Bottom of the lowest band, from local energies, in a body-centred tetragonal lattice with space group I4cm

A particle in the infinite continuum has H = −∇² + V, where

V = −1.5 C₁ − 1.5 C₂
C₁ = sin 2z
C₂ = sin 2x sin y cos z − sin x sin 2y cos z

The coordinates are the phases bᵢ·r of the conventional cell's reciprocal basis, so ∇² = ∂x² + ∂y² + 1.5∂z², with energies in units of ħ²b₁²/2m. Reciprocal vectors G = (h, j, l) have integer entries with h + j + l even, and |G|² = h² + j² + 1.5l². Bound the least energy E₀, which is measured from V's mean.

Bounds are rounded outwards (lower ones down, upper ones up). Percentages come from the printed numbers.

Term by term V ≥ −(1.5×1 + 1.5×2) = −4.5, and subdividing the cell proves V ≥ v = −3.31. To improve on E₀ ≥ −3.31, write H = (∇ + ∇S)†·(∇ + ∇S) + ε, with S real and periodic. Here ε = V + ∇²S − |∇S|² is the local energy of exp(−S). The first term is nonnegative and annihilates exp(−S), so min ε ≤ E₀ ≤ max ε (Barta).

Build S from C₁ and C₂. Each symmetrized wave C below has −∇²C = tC, so its coefficient in ∇Cᵢ·∇Cⱼ is that in CᵢCⱼ times (tᵢ + tⱼ − t)/2.

wave | t | size at most
C₁ | 6 | 1
C₂ | 6.5 | 2
C₃ = cos x cos y | 2 | 1
C₄ = cos 2x + cos 2y | 4 | 2
C₅ = cos 2z | 6 | 1
C₆ = sin 2x sin y sin z − sin x sin 2y sin z | 6.5 | 2
C₇ = cos x cos y cos 2z | 8 | 1
C₈ = cos 3x cos y + cos x cos 3y | 10 | 2
C₉ = cos 2x cos 2z + cos 2y cos 2z | 10 | 2
C₁₀ = cos 4x + cos 4y | 16 | 2
C₁₁ = cos 3x cos y cos 2z + cos x cos 3y cos 2z | 16 | 2
C₁₂ = cos 3x cos 3y | 18 | 1
C₁₃ = sin 2x sin y sin 3z − sin x sin 2y sin 3z | 18.5 | 2
C₁₄ = cos 4x cos 2y + cos 2x cos 4y | 20 | 2
C₁₅ = cos 4x cos 2z + cos 4y cos 2z | 22 | 2
C₁₆ = cos 3x cos 3y cos 2z | 24 | 1
C₁₇ = cos 4z | 24 | 1
C₁₈ = cos 4x cos 2y cos 2z + cos 2x cos 4y cos 2z | 26 | 2

C₁² = 1/2 − (1/2) C₁₇, so |∇C₁|² = 3 + 3 C₁₇
C₁C₂ = (1/2) C₆ + (1/2) C₁₃, so ∇C₁·∇C₂ = (3/2) C₆ − (3/2) C₁₃
C₂² = 1/4 − (1/4) C₃ − (1/8) C₄ + (1/4) C₅ − (1/4) C₇ + (1/4) C₈ − (1/8) C₉ − (1/8) C₁₀ + (1/4) C₁₁ − (1/4) C₁₂ + (1/8) C₁₄ − (1/8) C₁₅ − (1/4) C₁₆ + (1/8) C₁₈, so |∇C₂|² = 13/8 − (11/8) C₃ − (9/16) C₄ + (7/8) C₅ − (5/8) C₇ + (3/8) C₈ − (3/16) C₉ + (3/16) C₁₀ − (3/8) C₁₁ + (5/8) C₁₂ − (7/16) C₁₄ + (9/16) C₁₅ + (11/8) C₁₆ − (13/16) C₁₈

For S = s₁C₁ + s₂C₂, ε has mean −3 s₁² − 1.625 s₂², and its terms include C₁ times −1.5 − 6 s₁ and C₂ times −1.5 − 6.5 s₂.

The coefficients −0.25 and −3/13 would make ∇²S cancel V. Tuned for a term-by-term estimate, S = −0.25 C₁ − 0.23 C₂ gives
ε = −0.2734625 − 0.005 C₂ + 0.0727375 C₃ + 0.02975625 C₄ − 0.0462875 C₅ − 0.1725 C₆ + 0.0330625 C₇ − 0.0198375 C₈ + 0.00991875 C₉ − 0.00991875 C₁₀ + 0.0198375 C₁₁ − 0.0330625 C₁₂ + 0.1725 C₁₃ + 0.02314375 C₁₄ − 0.02975625 C₁₅ − 0.0727375 C₁₆ − 0.1875 C₁₇ + 0.04298125 C₁₈.
The waves add up to at most 1.5157 in size, so E₀ ≥ −1.790.

Tuned for the true minimum, S = −0.21 C₁ − 0.18 C₂ gives
ε = −0.18495 − 0.24 C₁ − 0.33 C₂ + 0.04455 C₃ + 0.018225 C₄ − 0.02835 C₅ − 0.1134 C₆ + 0.02025 C₇ − 0.01215 C₈ + 0.006075 C₉ − 0.006075 C₁₀ + 0.01215 C₁₁ − 0.02025 C₁₂ + 0.1134 C₁₃ + 0.014175 C₁₄ − 0.018225 C₁₅ − 0.04455 C₁₆ − 0.1323 C₁₇ + 0.026325 C₁₈.
Subdivision proves −0.850 ≤ ε ≤ 0.65 everywhere.

Since min ε is concave in S, it can be maximized numerically, and then proved by subdivision. The listed waves join S in order of their terms' sizes in the last ε above. The shortfall is measured from the upper end of −0.27246 ≤ E₀ ≤ −0.27245, which Ritz's method and a Schur complement give in 581 fully symmetric functions (the ground state is positive, so it has that symmetry).

waves in S | rounded coefficients of C₁, C₂ | E₀ ≥ | relative shortfall | time
C₁ and C₂ | −0.21, −0.17 | −0.850 | 212% | 0.1 s
+ C₆, C₁₃ | −0.20, −0.20 | −0.678 | 149% | 0.3 s
+ C₃, C₁₇, C₁₈ | −0.24, −0.22 | −0.448 | 64% | 2.0 s
+ C₄, C₅, C₁₄, C₁₅, C₁₆ | −0.24, −0.23 | −0.366 | 34% | 0.5 s
+ C₇, C₈, C₉, C₁₀, C₁₁, C₁₂ | −0.24, −0.23 | −0.324 | 19% | 0.6 s
+ 18 more from the previous row's ε | −0.25, −0.23 | −0.295 | 8.3% | 1.4 s

Second-order perturbation theory gives −1.5²×(1/2)/6 − 1.5²×(1/4)/6.5 ≈ −0.27404, which is provably too low, by about 0.58% of |E₀|.

Scale V by λ, and compare the first row's bound and relative shortfall with those of the Schur complement on the 7 functions of least t, which lowers λV among the rest to a floor proved afresh for each λ. Barta's bounds use the unrounded coefficients.

λ | E₀ at most | floor of λV | rounded coefficients in S | Barta | Schur
0.25 | −0.01712107 | −0.827 | −0.058, −0.060 | −0.0666 (289%) | −0.01712179 (0.0042%)
1 | −0.27245 | −3.31 | −0.21, −0.17 | −0.850 (212%) | −0.27335 (0.33%)
4 | −3.97 | −13.3 | −0.53, −0.46 | −6.76 (70%) | −7.49 (89%)
16 | −32.4 | −53 | −1.2, −1.1 | −38.0 (17%) | −52.0 (60%)

Barta's bound is the higher only at λ = 4 and 16.